A strict-correlation bound on the ground state of five electrons hopping on 9 sites in a row

A finite lattice model has five spin-½ electrons, at most two per site. The sites are at A 0, B 1, C 2, D 3, E 4, F 5, G 6, H 7, J 8. The softened Coulomb pair energy 120/√(r² + 2) is rounded to w = 69, 49, 36, 28, 23, 19, 17, 15 at distances r = 1, 2, 3, 4, 5, 6, 7, 8. A pair on one site has w = 85. A trap 14r² around E gives the rounded site energies v = A 224, B 126, C 56, D 14, E 0, F 14, G 56, H 126, J 224. With n_i counting the particles on site i, the Hamiltonian is Ĥ = T + Σ v_i n_i + W, where W is the total repulsion and T hops with amplitude −t = −15 along the bonds AB, BC, CD, DE, EF, FG, GH, HJ. E₀ is its lowest eigenvalue.

Bounds are rounded outwards (lower ones down, upper ones up). Gaps come from the printed numbers.

The pair energies are
   A  B  C  D  E  F  G  H  J
A 85 69 49 36 28 23 19 17 15
B    85 69 49 36 28 23 19 17
C       85 69 49 36 28 23 19
D          85 69 49 36 28 23
E             85 69 49 36 28
F                85 69 49 36
G                   85 69 49
H                      85 69
J                         85

Upper bounds. Without hopping, the best configuration (list of occupied sites) is CDEFG, with repulsion 69 + 49 + 36 + 28 + 69 + 49 + 36 + 69 + 49 + 69 = 523 and site energy 140, so E₀ ≤ 663. A trial vector from diagonalizing 3024 states of least |S_z| gives E₀ ≤ 588.39, with ⟨n⟩ = A 0.003, B 0.14, C 0.92, D 0.94, E 0.99, F 0.94, G 0.92, H 0.14, J 0.003. Gaps are relative to the 74.61 that hopping gains.

Lower bounds. For any potential u, Ĥ = (T + Σ (v_i + u_i) n_i) + (W − Σ u_i n_i). The first part describes free fermions, and is at least the sum of its lowest filled levels, which are rounded down here. The second is classical, and is at least its minimum over the 882 configurations.
1. Take u = 0. The filled levels sum to −2·16.48 + 2·9.00 + 24.58 = 9.62. The classical minimum is 333, at AADGJ (tied with ABEGJ, ACEGJ, ACEHJ and ACFJJ). So E₀ ≥ 342.62 (gap 329%).
2. Take u = −v, which leaves bare hopping. The filled levels sum to −2·28.54 − 2·24.28 − 17.64 = −123.28. The classical minimum is 523 + 140 = 663, at CDEFG. So E₀ ≥ 539.72 (gap 65%).
3. Take the mean field of the trial occupations, Σ_{j≠i} w_ij ⟨n_j⟩ + 42.5⟨n_i⟩, rounded and shifted: u = (0, 44, 67, 104, 114, 104, 67, 44, 0). The filled levels sum to 2·90.85 + 2·103.73 + 117.05 = 506.21. The classical minimum is 432 − 410 = 22, at BDEFH. So E₀ ≥ 528.21 (gap 81%).
4. Maximize over u, which is Kohn–Sham theory with the strictly correlated functional, and round: u = (0, 30, 76, 111, 124, 111, 76, 30, 0). The filled levels sum to 2·99.10 + 2·110.86 + 124.24 = 544.16. The classical minimum is 447 − 422 = 25, at ADEFG (tied with BDEFG, CDEFG, CDEFH and CDEFJ). So E₀ ≥ 569.16 (gap 26%).

Before u is rounded, mixtures of the free ground states and of the classical minima share one density, A 0.003, B 0.14, C 0.86, D 1.00, E 1.00, F 1.00, G 0.86, H 0.14, J 0.003 (uncertified; rounding makes them total 5.01). The determinant of the filled levels is itself a trial state, with energy at most 594.5. The gap of 19.23 has two sources: the trial vector lies 4.30 above step 4's sum of levels and 14.93 above its classical minimum. Eight of the vector's likeliest configurations are
configuration | repulsion W | Σu | W − Σu above its minimum | probability
CDEFG | 523 | 498 | 0 | 0.221
CDEGG | 498 | 463 | 10 | 0.057
CCEFG | 498 | 463 | 10 | 0.057
CDEFF | 580 | 533 | 22 | 0.041
DDEFG | 580 | 533 | 22 | 0.041
BDEFG | 477 | 452 | 0 | 0.038
CDEFH | 477 | 452 | 0 | 0.038
CDEEG | 552 | 511 | 16 | 0.033

Changing the hopping, with u optimized anew and each gap relative to that hopping's gain:
t | E₀ ≥, with u = 0 | E₀ ≥, best u | E₀ ≤ | gap
1 | 374.7 | 657.45 | 662.20 | 594%
5 | 370.2 | 633.91 | 647.79 | 91%
15 | 342.6 | 569.16 | 588.39 | 26%
50 | 153.0 | 317.41 | 336.93 | 6.0%
100 | −201.4 | −73.20 | −51.55 | 3.0%